Two-dimensional He⁺ in a strip of width 3, odd in x and z: finding a lower bound with a short, complete proof

An electron moves in the xz plane at distance r from a charge 2 fixed at the origin, and at distance ρ from the z axis. A hard wall confines it to ρ ≤ 1.5. E is the lowest level that is odd in x and z. In atomic units
  H = −∇²/2 + V, with V = −2/r.
A large variational calculation gives E ≈ 1.26637 (computed). The task is to prove a lower bound without a basis set.

The configurations are 0 ≤ ρ ≤ r with ρ ≤ 1.5. The lowest state is unique and has no nodes beyond those that its symmetry forces, so it is χ times a function of r and ρ², where χ = xz. As ∇²χ = 0, ∇²(χf) = χΔf, where Δf = ∇²f + 2∇χ·∇f/χ. Then, off the axis,
  |∇r|² = 1, |∇ρ|² = 1, ∇r·∇ρ = ρ/r, Δr = 5/r, Δρ = 2/ρ.

The local energy of φ = χ exp(−S) is
  W = Hφ/φ = V + ΔS/2 − |∇S|²/2.
For any state ψ of this form, integration by parts gives ⟨ψ|H − W|ψ⟩ = ∫|∇ψ − ψ∇φ/φ|²/2 ≥ 0, so E ≥ inf W (Barta's inequality). Here S must be finite inside the region. It may have cusps, but no kink across a line, which would add a delta function to W. To be checked by hand, the proof must be short, so allow at most 25 terms in the numerator of W minus a constant, as one fraction in r and ρ. Limits are for ε → 0⁺. Proved bounds are rounded outwards.

A beam search adds simple terms to S one at a time, within that limit, with constants sized from the variational calculation. At each step it keeps up to three forms of S, judged by their gap to the computed E and the length of the numerator, and in all it tries about 45. The steps below retrace the start of the winning form, and show in hindsight that all but the last fall short of the final bound. Each new term is compared with others that are picked afterwards, from those that do clearly worse, or from the best few of those that are too long for the search.

Start with S = αr + β ln(2.25 − ρ²), for which
  W = (5α − 4)/(2r) − α²/2 − 3β/(2.25 − ρ²) + 2αβρ²/(r(2.25 − ρ²)) − 2(β² + β)ρ²/(2.25 − ρ²)².
A search over simple configurations finds a few that bound inf W from above.
  At r = 1/ε, ρ = 0 (far away, along the axis), W tends to W₁ = −α²/2 − 4β/3.
  At r = 1, ρ = 1 (perpendicular to the axis), W is W₂ = −α²/2 + 8αβ/5 − 32β²/25 + 5α/2 − 92β/25 − 2.
So inf W ≤ W₁/6 + 5W₂/6 = −α²/2 + 4αβ/3 − 16β²/15 + 25α/12 − 148β/45 − 5/3 = 209/240 − (12α − 16β − 25)²/288 − (16β + 23)²/1440. Whatever the coefficients, that is at most 0.88.

Some candidates for a term γf, with all the coefficients optimized (computed):
  f | terms in the numerator | best γ | inf W
  r²ρ²/(5 + r²) | 41 | 0.50 | 1.02
  ln(1 + r) | 12 | −0.18 | 0.83
  ρ²/r | 15 | −0.056 | 0.96
  ρ²/(2 + r²) | 38 | −0.19 | 0.95
  ρ⁴ | 11 | 0.037 | 0.84
Another candidate within the limit, ln(1 + r² − ρ²), does better at this step. But the winning form has f = ρ²/r, for which Δf = 6/r − 7ρ²/r³, so that S = αr + β ln(2.25 − ρ²) + γρ²/r.
The winning form has two more terms, ρ² and ρ⁴/r, which raise inf W to about 1.13 (computed). But no short proof is found beyond this step, so stop here.
This step's optimum has α ≈ 0.867, β ≈ −1.00 and γ ≈ −0.0559. To leave room to round the coefficients, aim for E ≥ 0.9.

Round the coefficients to fractions one at a time, optimizing the rest again. Repeat with larger denominators, and keep the shortest proof found. With S = 9r/10 − ln(2.25 − ρ²) − ρ²/(15r),
  ∂S/∂r = 9/10 + ρ²/(15r²)
  ∂S/∂ρ = 2ρ/(2.25 − ρ²) − 2ρ/(15r) = 2ρ(−9 + 60r + 4ρ²)/(15r(9 − 4ρ²))
  ΔS = 41/(10r) + 7ρ²/(15r³) + 6/(2.25 − ρ²) + 4ρ²/(2.25 − ρ²)²
Multiply W − 0.9 by D = 1800r⁴(9 − 4ρ²)², which is positive, one part at a time:
  D(V − 0.9) = −291600r³ − 131220r⁴ + 259200r³ρ² + 116640r⁴ρ² − 57600r³ρ⁴ − 25920r⁴ρ⁴
  DΔS/2 = 298890r³ + 34020rρ² + 194400r⁴ − 265680r³ρ² − 30240rρ⁴ − 28800r⁴ρ² + 59040r³ρ⁴ + 6720rρ⁶
  D|∇S|²/2 = (27r² + 2ρ²)²(9 − 4ρ²)² + 8ρ²(27r² + 2ρ²)(9 − 4ρ²)(−9 + 60r + 4ρ²) + 16r²ρ²(−9 + 60r + 4ρ²)²
    = 59049r⁴ − 7452r²ρ² − 972ρ⁴ + 99360r³ρ² + 8640rρ⁴ + 5112r⁴ρ² + 6624r²ρ⁴ + 864ρ⁶ − 44160r³ρ⁴ − 3840rρ⁶ + 11664r⁴ρ⁴ − 1472r²ρ⁶ − 192ρ⁸
  N = D(W − 0.9) = 7290r³ + 34020rρ² + 4131r⁴ + 7452r²ρ² + 972ρ⁴ − 105840r³ρ² − 38880rρ⁴ + 82728r⁴ρ² − 6624r²ρ⁴ − 864ρ⁶ + 45600r³ρ⁴ + 10560rρ⁶ − 37584r⁴ρ⁴ + 1472r²ρ⁶ + 192ρ⁸
Take out squares, and factors that can't be negative in any configuration:
  N = 300rρ²(1 − r)²(9 − 4ρ²)² + 240ρ²(1 − r)²(26r² + ρ²)(9 − 4ρ²) + 810r³(1 − ρ²)²(9 − 4ρ²) + 5r³(189r + 60rρ² + 106ρ⁴)(9 − 4ρ²)/3 + 4(108r² + 99ρ² + 2292r²ρ² + 36ρ⁴ + 160rρ⁴)(9 − 4ρ²)(r² − ρ²)/3 + 40rρ²(9 − 4ρ²)³/3
In the final forms, every term is a product of squares and of factors that are nonnegative in the allowed ranges, so W ≥ 0.9 everywhere, and E ≥ 0.9.